The ground-state spin of Fe₉ as a heptagonal bipyramid

All 9 sites are Fe³⁺ (s = 5/2). H = Σ J Sᵢ·Sⱼ over 21 bonds (model values, cm⁻¹):
J = 20 on the path 1–2–…–8, 1–7, 1–8, 1–9, 2–8, 2–9, 3–8, 3–9, 4–8, 4–9, 5–8, 5–9, 6–8, 6–9, 7–9
Without diagonalizing, which total spin from 1/2 to 45/2 has the least energy E(S)? M is the total Sᶻ.

Bounds are rounded outwards (lower ones down, upper ones up). Differences and the percentage come from the printed bounds.

Lieb–Mattis fails on the loop 1–2–8–1, with its 3 antiferromagnetic bonds. A best collinear state turns 2, 3, 5, 7 down and frustrates 1–8, 1–9, 2–3, 4–8, 4–9, 6–8, 6–9, for an energy −2625 + 2×875 = −875 and |M| = 5/2. Others tie with it at |M| = 15/2 and 25/2.

S(A) sums the spins on the sites A, and a ⊗ b → c gives the sizes of two spins and of their sum. In a coupled state Sᵢ acts as gᵢS(A) (projection theorem), with g = 1 at first. Joining A to B adds the energy K times the product S(A)·S(B), where K = Σ J gᵢgⱼ over the bonds between them:
  Align S(1,4,6) to 15/2: g = 1/3.
  Align S(3,5,7) to 15/2: g = 1/3.
  Align S(8,9) to 5: g = 1/2.
  S(1,4,6) with S(3,5,7), 15/2 ⊗ 15/2 → 7: product (56 − 63.75 − 63.75)/2 = −35.75, K = 5×20×(1/3)×(1/3) = 100/9, energy −3575/9; g scales by 1/2 and 1/2.
  S(1,3…7) with S₂, 7 ⊗ 5/2 → 19/2: product (99.75 − 56 − 8.75)/2 = 17.5, K = 2×20×(1/6) = 20/3, energy 350/3; g scales by (56 + 17.5)/99.75 = 14/19 and 5/19.
  S(1…7) with S(8,9), 19/2 ⊗ 5 → 9/2: product (24.75 − 99.75 − 30)/2 = −52.5, K = 12×20×(7/57)×(1/2) + 2×20×(5/19)×(1/2) = 20, energy −1050.
So min E ≤ −3575/9 + 350/3 − 1050 = −11975/9, with S = 9/2. A matrix-product state certifies E(7/2) ≤ −1420.2. Any sector with a lower bound above that is out.

Split H − 125M into solvable pieces and their symmetry images, whose minima add up to a lower bound. M′ is a piece's own M:
  5 S₁·S₂ − 25M′ is least at 5/2 ⊗ 5/2 → 4: 5×1.25 − 25×4 = −93.75; likewise S₁·S₇, S₂·S₃, S₃·S₄, S₄·S₅, S₅·S₆ and S₆·S₇
  3.75 S(1,2,8)² − 18.75M′ is least at spin 3/2: 3.75×3.75 − 18.75×(3/2) = −14.0625 [14 images]
  5 S(8,9)·S(1…7) is least at 5 ⊗ 35/2 → 25/2: 5×(−92.5) = −462.5
Bonds in several pieces get their full J: 2×7.5 + 5 = 20 on 1–2, 1–8 (and bonds equivalent by symmetry). The pieces' fields total 2×25 + 4×18.75 = 125 on 1…7; 7×18.75 = 131.25 on 8, 9. The field in excess on single spins costs at most 2×6.25×(5/2) = 31.25. Subtract the squares' s(s+1) terms, 1378.125. The sum is −7×93.75 − 14×14.0625 − 462.5 − 31.25 − 1378.125 = −2725, so at M = S, E(S) ≥ −2725 + 125S. That reaches −1420.2 at S ≈ 10.44, and excludes S ≥ 21/2.

A moment bound minimizes ⟨H⟩ requiring only ⟨O†O⟩ ≥ 0 for spin polynomials O of a given degree (at degree 3, scalars and vectors on connected sites), and that S² acts as S(S+1) in the moments used. Optimality adds two facts about a sector's lowest state: ⟨[H, Sᵢ·Sⱼ×Sₖ]⟩ = 0, and ⟨[O, [H, O]]⟩ ≥ 0 for O = Σ c Sᵢ·Sⱼ. Certified bounds on E(S) (costs are for S = 7/2), with a dash where one wasn't run:
S | multiplets | degree 1 (5 moments, <0.1 s) ≥ | degree 2 (54, <0.1 s) ≥ | + optimality (54, 0.1 s) ≥ | + degree 3 (348, 1 s) ≥ | trial ≤
1/2 | 26,775 | −1656.4 | −1411.1 | – | – | –
3/2 | 50,904 | −1698.0 | −1437.9 | −1431.7 | −1411.0 | –
5/2 | 70,146 | −1726.0 | −1452.3 | −1445.9 | −1425.9 | −1416.7
7/2 | 83,000 | −1742.6 | −1455.0 | −1448.9 | −1429.9 | −1420.2
9/2 | 88,900 | −1748.1 | −1446.5 | −1440.6 | −1422.9 | −1412.9
11/2 | 88,200 | −1742.7 | −1426.5 | −1421.2 | −1405.1 | –
13/2 | 82,005 | −1726.3 | −1395.4 | – | – | –
15/2 | 71,904 | −1699.0 | −1353.1 | – | – | –
17/2 | 59,661 | −1660.8 | −1299.6 | – | – | –
19/2 | 46,920 | −1611.8 | −1235.0 | – | – | –
The spins not listed are already excluded.

Degree 1 removes none; degree 2 removes S = 1/2 and 13/2 to 19/2; optimality removes none; degree 3 removes S = 3/2 and 11/2. E(7/2) is enclosed to 9.7 cm⁻¹ (0.68% of 1420.2). The bounds don't decide among S = 5/2, 7/2 and 9/2. The trial energy for S = 5/2 is 3.5 cm⁻¹ above that for 7/2, and E(5/2) is enclosed to 9.2.

Uncertified mean ⟨Sᶻᵢ⟩ at M = S = 7/2 in the last relaxation (trial state in brackets): 1.06 (1.06) on {1…7}, −1.94 (−1.94) on {8,9}. Over all sites they add up to M, apart from rounding.